Density-matrix bounds for PbH₃ as its Pb–H bonds stretch, (7e, 7o)

The model geometry is C3v, with these bond lengths in Å: each Pb–H 1.79. Angle: H1–Pb–H2 109°. From there Pb–H1, Pb–H2 and Pb–H3 are set to r = 1.5, 1.79, 2.1, 2.6, 3, 3.6 and 4.5 Å, the pieces moving rigidly. At each point H is the Coulomb Hamiltonian of 7 electrons in the 7 natural orbitals of a ²A′ CASSCF/def2-SVP (core potential on Pb) solution, with 9 inner orbitals (6 a′, 3 a″) kept full. This finite model is defined by its integrals in double precision, and its lower bounds say nothing about the continuum.

Orbitals at 1.79 Å (Cs labels; main atomic weights):
1 (a′): σ(Pb–H); Pb 6s 62%, H 1s 35%
2 (a′): σ(Pb–H1); Pb 6p 39%, H1 1s 39%
3 (a″): σ(Pb–H2, Pb–H3); H2/H3 1s 59%, Pb 6p 39%
4 (a′): on Pb; Pb 6p 70%, Pb 6s 15%
5 (a′): σ*(Pb–H); H 1s 49%, Pb 6p 26%
6 (a′): σ*(Pb–H1); Pb 6p 56%, H1 1s 27%
7 (a″): σ*(Pb–H2, Pb–H3); Pb 6p 56%, H2/H3 1s 40%

E(r) is H's lowest doublet eigenvalue, in millihartree (mEh) from −193.482 hartree. The correlation energy will mean its depth below Φ, the high-spin determinant of these orbitals with most weight in that state. How do the lower bounds hold up along this path, and what do they prove about its shape?

Energy bounds are rounded outwards (lower ones down, upper ones up). The gaps and percentages that follow come from the printed numbers.

⟨H⟩ is linear in the one- and two-electron density matrices (the moments), so its minimum under conditions that every state obeys is a lower bound, here certified in interval arithmetic. The minimizing moments are called the optimum. With annihilators a, occupations n = a†a and their total N, ⟨B†B⟩ ≥ 0 for any linear combination B of monomials aa (D), a†a† (Q) or a†a (G). For aaa (T1) or a†aa (T2), the three-electron terms cancel in ⟨B†B + BB†⟩ ≥ 0. With S_z = S = 1/2, the sum rules are ⟨X(N↑ − 4)⟩ = ⟨X(N↓ − 3)⟩ = ⟨XS₊⟩ = 0 for X = 1 or a†a.

Full CI gives the trial state Ψ (²A′), which is numerically exact, so the gaps below are the lower bounds' own slack.
r | natural occupations | weight of Φ | correlation energy | E ≤
1.5 Å | 1.99 1.98 1.98 1.00 0.02 0.02 0.02 | 0.97 | 41.2 | 31.852
1.79 Å | 1.98 1.96 1.96 1.00 0.05 0.03 0.03 | 0.95 | 54.3 | −54.206
2.1 Å | 1.98 1.91 1.91 1.01 0.08 0.05 0.05 | 0.89 | 78.0 | −26.100
2.6 Å | 1.98 1.79 1.79 1.02 0.15 0.15 0.11 | 0.74 | 128 | 51.442
3 Å | 1.98 1.65 1.65 1.02 0.28 0.28 0.13 | 0.59 | 175 | 98.214
3.6 Å | 1.98 1.39 1.39 1.00 0.61 0.61 0.03 | 0.35 | 273 | 133.225
4.5 Å | 1.98 1.13 1.13 1.00 0.87 0.87 0.02 | 0.18 | 386 | 143.240
At 3 Å, 3.6 Å and 4.5 Å, Φ is a poor reference. It may lie well above the Hartree–Fock determinant, which would make the relative gaps there look smaller.

Lower bounds, with each gap as a share of the correlation energy:
r | DQ | DQG | DQG+T1 | DQG+T1+T2
1.5 Å | −6.6 (93%) | 27.84 (9.7%) | 31.226 (1.5%) | 31.828 (0.058%)
1.79 Å | −96.7 (78%) | −59.70 (10%) | −55.282 (2.0%) | −54.252 (0.085%)
2.1 Å | −82.0 (72%) | −33.27 (9.2%) | −27.969 (2.4%) | −26.207 (0.14%)
2.6 Å | −44.6 (75%) | 42.11 (7.3%) | 48.00 (2.7%) | 51.148 (0.23%)
3 Å | −70.6 (96%) | 88.47 (5.6%) | 94.03 (2.4%) | 97.714 (0.29%)
3.6 Å | −106 (88%) | 126.59 (2.4%) | 131.941 (0.47%) | 132.977 (0.091%)
4.5 Å | −154 (77%) | 140.49 (0.71%) | 143.141 (0.026%) | 143.218 (0.0057%)
mean seconds | 0.3 | 0.5 | 0.9 | 6.6

Next is the DQG optimum, uncertified. An eigenvalue is the least value of a condition's mean square over B with coefficients of norm 1 (– if above −10⁻⁵). At 3 Å, 3.6 Å and 4.5 Å another doublet is so close that the optimum may resemble a mixture of states.
r | DQG gap | largest difference from Ψ's occupations | T1 eigenvalue | T2 eigenvalue | gap closed by T1
1.5 Å | 4.012 | 0.0043 | −0.0040 | −0.0063 | 84%
1.79 Å | 5.494 | 0.0072 | −0.0079 | −0.011 | 80%
2.1 Å | 7.17 | 0.012 | −0.012 | −0.019 | 74%
2.6 Å | 9.332 | 0.028 | −0.021 | −0.040 | 63%
3 Å | 9.744 | 0.047 | −0.032 | −0.063 | 57%
3.6 Å | 6.635 | 0.024 | −0.054 | −0.087 | 81%
4.5 Å | 2.75 | 0.028 | −0.060 | −0.10 | 96%

At 1.79 Å, Ψ has the leading weights |2221000⟩ 0.945, |2111101⟩ 0.0045, |2201200⟩ 0.0040 (digits are occupations of that point's natural orbitals, in order). The DQG optimum violates T1, for example on orbitals 2 [σ(Pb–H1)], 4 [on Pb], 5 [σ*(Pb–H)] and 6 [σ*(Pb–H1)]. Take B₁ = a₆↓a₄↓a₂↑ and B₂ = a₆↓a₅↓a₂↑ (braces are anticommutators).
rounded mean of | Ψ | DQG
{B₁†, B₁} = n₂↑n₄↓n₆↓ + (1−n₂↑)(1−n₄↓)(1−n₆↓) = 1 − n₂↑ − n₄↓ − n₆↓ + n₂↑n₄↓ + n₂↑n₆↓ + n₄↓n₆↓ | 0.0095 | 0.0048
{B₂†, B₂} = n₂↑n₅↓n₆↓ + (1−n₂↑)(1−n₅↓)(1−n₆↓) | 0.0069 | 0.0047
{B₁†, B₂} = [n₂↑n₆↓ − (1−n₂↑)(1−n₆↓)]a†₄↓a₅↓ = −(1 − n₂↑ − n₆↓)a†₄↓a₅↓ | 0.0057 | 0.0064
In the last column the cross term's size exceeds the Cauchy–Schwarz limit √(0.0048×0.0047) = 0.0047. For B = B₁ − B₂, ⟨B†B + BB†⟩ = 0.0048 + 0.0047 − 2×0.0064 = −0.0033, against 0.0050 in Ψ. Alone, this 2×2 block gains next to nothing.

That optimum also violates T2, for example on orbitals 4 [on Pb], 5 [σ*(Pb–H)], 6 [σ*(Pb–H1)] and 7 [σ*(Pb–H2, Pb–H3)]. Take B₁ = a†₇↑a₇↓a₆↓, B₂ = a†₆↑a₆↓a₄↓ and B₃ = a†₆↑a₆↓a₅↓.
rounded mean of | Ψ | DQG
{B₁†, B₁} = n₆↓(1−n₇↑)n₇↓ + (1−n₆↓)n₇↑(1−n₇↓) = n₇↑ − n₆↓n₇↑ + n₆↓n₇↓ − n₇↑n₇↓ | 0.0082 | 0.0069
{B₂†, B₂} = n₄↓(1−n₆↑)n₆↓ + (1−n₄↓)n₆↑(1−n₆↓) | 0.0071 | 0.0034
{B₃†, B₃} = n₅↓(1−n₆↑)n₆↓ + (1−n₅↓)n₆↑(1−n₆↓) | 0.0045 | 0.0031
{B₁†, B₂} = −[n₆↓ + (1−n₆↓)]a†₆↑a†₇↓a₇↑a₄↓ = −a†₆↑a†₇↓a₇↑a₄↓ | 0.0018 | 0.0021
{B₁†, B₃} = −[n₆↓ + (1−n₆↓)]a†₆↑a†₇↓a₇↑a₅↓ = −a†₆↑a†₇↓a₇↑a₅↓ | −0.0027 | −0.0023
{B₂†, B₃} = [(1−n₆↑)n₆↓ − n₆↑(1−n₆↓)]a†₄↓a₅↓ = −(n₆↑ − n₆↓)a†₄↓a₅↓ | 0.0035 | 0.0031
For B = B₁ − 2B₂ + 2B₃, the last column gives ⟨B†B + BB†⟩ = 0.0069 + 4×0.0034 + 4×0.0031 − 4×0.0021 − 4×0.0023 − 8×0.0031 = −0.0095, against 0.0086 in Ψ. Alone, this 3×3 block gains next to nothing.

At 3 Å, where the DQG gap is largest in mEh, Ψ has the leading weights |2221000⟩ 0.589, |2121100⟩ 0.058, |2211010⟩ 0.058. The DQG optimum violates T1, for example on orbitals 1 [Pb 6s], 4 [nonbonding], 5 [σ*(Pb–H1)] and 7 [Pb 6p]. Take B₁ = a₅↓a₄↓a₁↓ and B₂ = a₇↓a₅↓a₁↓.
rounded mean of | Ψ | DQG
{B₁†, B₁} = n₁↓n₄↓n₅↓ + (1−n₁↓)(1−n₄↓)(1−n₅↓) = 1 − n₁↓ − n₄↓ − n₅↓ + n₁↓n₄↓ + n₁↓n₅↓ + n₄↓n₅↓ | 0.016 | 0.008
{B₂†, B₂} = n₁↓n₅↓n₇↓ + (1−n₁↓)(1−n₅↓)(1−n₇↓) | 0.004 | −0.001
{B₁†, B₂} = −[n₁↓n₅↓ − (1−n₁↓)(1−n₅↓)]a†₄↓a₇↓ = (1 − n₁↓ − n₅↓)a†₄↓a₇↓ | 0.005 | 0.008
The last column's −0.001 for B₂ is already impossible, and the cross term makes it worse. For B = B₁ − B₂, ⟨B†B + BB†⟩ = 0.008 − 0.001 − 2×0.008 = −0.009, against 0.010 in Ψ. Alone, this 2×2 block gives E ≥ 88.49, closing 0.2% of the gap.

That optimum also violates T2, for example on orbitals 1 [Pb 6s] and 4 [nonbonding]. For B = a†₁↑a₄↓a₁↓, {B†, B} = (1−n₁↑)n₁↓n₄↓ + n₁↑(1−n₁↓)(1−n₄↓) = n₁↑ − n₁↑n₁↓ − n₁↑n₄↓ + n₁↓n₄↓ has the mean 0.001 in Ψ, but −0.003 in that optimum. Alone, this inequality gives E ≥ 88.49, closing 0.2% of the gap.

At 4.5 Å, Ψ has the leading weights |2221000⟩ 0.183, |2111110⟩ 0.152, |2201020⟩ 0.121. The DQG optimum violates T2, for example on orbitals 1 [Pb 6s], 2 [σ(Pb–H1)], 5 [σ*(Pb–H1)] and 7 [Pb 6p]. Take B₁ = a†₅↑a₇↑a₁↓ and B₂ = a†₂↓a₇↓a₁↓.
rounded mean of | Ψ | DQG
{B₁†, B₁} = n₁↓(1−n₅↑)n₇↑ + (1−n₁↓)n₅↑(1−n₇↑) = n₅↑ − n₁↓n₅↑ + n₁↓n₇↑ − n₅↑n₇↑ | 0.000 | 0.002
{B₂†, B₂} = n₁↓(1−n₂↓)n₇↓ + (1−n₁↓)n₂↓(1−n₇↓) | 0.000 | −0.001
{B₁†, B₂} = −[n₁↓ + (1−n₁↓)]a†₂↓a†₇↑a₇↓a₅↑ = −a†₂↓a†₇↑a₇↓a₅↑ | 0.000 | −0.005
The last column's −0.001 for B₂ is already impossible, and the cross term makes it worse. For B = B₁ + B₂, ⟨B†B + BB†⟩ = 0.002 − 0.001 − 2×0.005 = −0.009, against 0.000 in Ψ. Alone, this 2×2 block, the better of two tried, gives E ≥ 140.51, closing 0.7% of the gap.

One point's lower bound and another's upper bound enclose E(4.5 Å) − E(1.79 Å), which the trial energies put at 197.446.
conditions | at least | at most | width over that
DQG | 140.49 − (−54.206) = 194.696 | 143.240 − (−59.70) = 202.94 | 4.2%
DQG+T1 | 143.141 − (−54.206) = 197.347 | 143.240 − (−55.282) = 198.522 | 0.60%
DQG+T1+T2 | 143.218 − (−54.206) = 197.424 | 143.240 − (−54.252) = 197.492 | 0.034%
DQG proves that 1.79 Å is the lowest of these points in this orbital space, whereas DQ cannot rule out 2.1 Å, 3 Å, 3.6 Å or 4.5 Å.